A lower bound from overlapping impurity models for a ring of 11 sites in the Hubbard model

The 11 sites have one orbital each, and the 11 bonds are 1–2–…–11 and 1–11. The Hamiltonian is H = −t Σ hᵢⱼ + U Σ nᵢ↑nᵢ↓, where hᵢⱼ = Σσ (c†ᵢσ cⱼσ + h.c.) hops along a bond. Here t = −1 and U = 2, so energies are in units of |t|.

We bound E₀, the lowest energy of this finite lattice model with nine electrons, by writing H as small impurity models plus free electrons.

Bounds are rounded outwards (lower ones down, upper ones up). Gaps and their percentages come from the printed numbers.

The one-electron levels are −1.919 (twice), −1.310 (twice), −0.285 (twice), 0.831 (twice), 1.683 (twice) and 2, so nine free electrons leave an open shell, with one in the two orbitals at −0.285. The best determinant found gives −9.594 and a Lanczos vector of spin 1/2 over 152,460 determinants gives E₀ ≤ −10.211. The difference, 0.617, serves as the correlation energy.

Let P be the spin-summed density matrix of free electrons at a temperature τ. For τ = 1, the best of seven tried for single sites, the chemical potential is −0.55 and the occupations, each rounded from its full value, are 1.60 (×2), 1.36 (×2), 0.87 (×2), 0.40 (×2), 0.19 (×2) and 0.15. In P, site i is tied to just one other orbital, its bath fᵢ ∝ Σ Pᵢⱼcⱼ over j ≠ i. Since 2n↑n↓ = (n − 1)² + (n − 1), we take from H, for each site, the two-orbital piece (nᵢ − 1)² − vΣσ(c†ᵢσfᵢσ + h.c.) + a(nᵢ − 1) + b(Σσ f†ᵢσfᵢσ − 1), with fᵢ normalized. What remains has no interaction, and the lowest energies of all the parts add up to a lower bound, although the fᵢ overlap. A piece's lowest energy is taken over all electron numbers. Below, fᵢ is row i of 100P, rounded and without its smallest entries, for the first of the equivalent sites; v, a and b are tuned; and the slack is the piece's mean in the symmetry-averaged trial state less its bound.

sites | fᵢ ∝ | v | a | b | energy ≥ | slack
1, 2, 3, 4, 5, 6, 7, 8, 9, 10, 11 | −39c₂ − 39c₁₁ + 4c₃ + 4c₁₀ + 2c₄ + 2c₉ | 0.54 | 0.87 | 0.39 | −0.7304 | 0.093

The 11 pieces add up to at least −8.0344. H's one-body matrix less theirs has eigenvalues e = −2.0418 (twice), −1.5023 (twice), −1.0638 (twice), −1.0590 (twice), −0.9105 (twice) and −0.7052, and the remainder is Σ e(n − 1) over those orbitals, plus (U/2)(9 − 11) = −2. With 9 electrons Σ e(n − 1) is at least −1.381, so E₀ ≥ −2 − 1.381 − 8.0344 = −11.4154. The 11 pieces' slacks add up to 1.023, which is 85% of the 1.2044 between this and the upper bound.

With P unrounded, τ sets how far the baths reach. A piece can also be a bond with its baths (orthogonalized to it and each other), any one-body terms and tuned shares of U. Each bound is found and verified in about 0.05 s for sites and 0.1 s for bonds, and gaps are shares of the correlation energy.

τ | neighbours' share of Σ Pᵢⱼ², i ≠ j | E₀ ≥ from 11 sites | gap | E₀ ≥ from 11 bonds | gap
0.1 | 87% | −11.630 | 230% | −11.014 | 130%
0.2 | 88% | −11.601 | 225% | −10.988 | 126%
0.3 | 90% | −11.518 | 212% | −10.916 | 114%
0.5 | 95% | −11.418 | 196% | −10.867 | 106%
0.7 | 97% | −11.391 | 191% | −10.868 | 106%
1 | 99% | −11.376 | 189% | −10.891 | 110%
2 | 99.8% | −11.379 | 189% | −10.945 | 119%

At τ = 0.5, the 11 connected triples with their baths (up to six orbitals, 4.4 s) give E₀ ≥ −10.556, a gap of 56%. Without baths, the bounds and gaps are −13.200 (484%) for sites, −12.339 (345%) for bonds, −11.218 (163%) for triples and −10.971 (123%) for connected sets of four. At best, −10.556 ≤ E₀ ≤ −10.211. At other U, the best of those temperatures give:

U | best determinant | E₀ ≤ | τ | E₀ ≥ from sites | gap | τ | E₀ ≥ from bonds | gap
0.5 | −12.2917 | −12.3324 | 0.1 | −12.6552 | 793% | 0.1 | −12.5275 | 479%
1 | −11.387 | −11.547 | 0.1 | −12.229 | 426% | 1 | −11.983 | 273%
4 | −6.608 | −8.330 | 1 | −10.272 | 113% | 1 | −9.256 | 54%
8 | −4.557 | −6.470 | 1 | −9.284 | 147% | 1 | −7.667 | 63%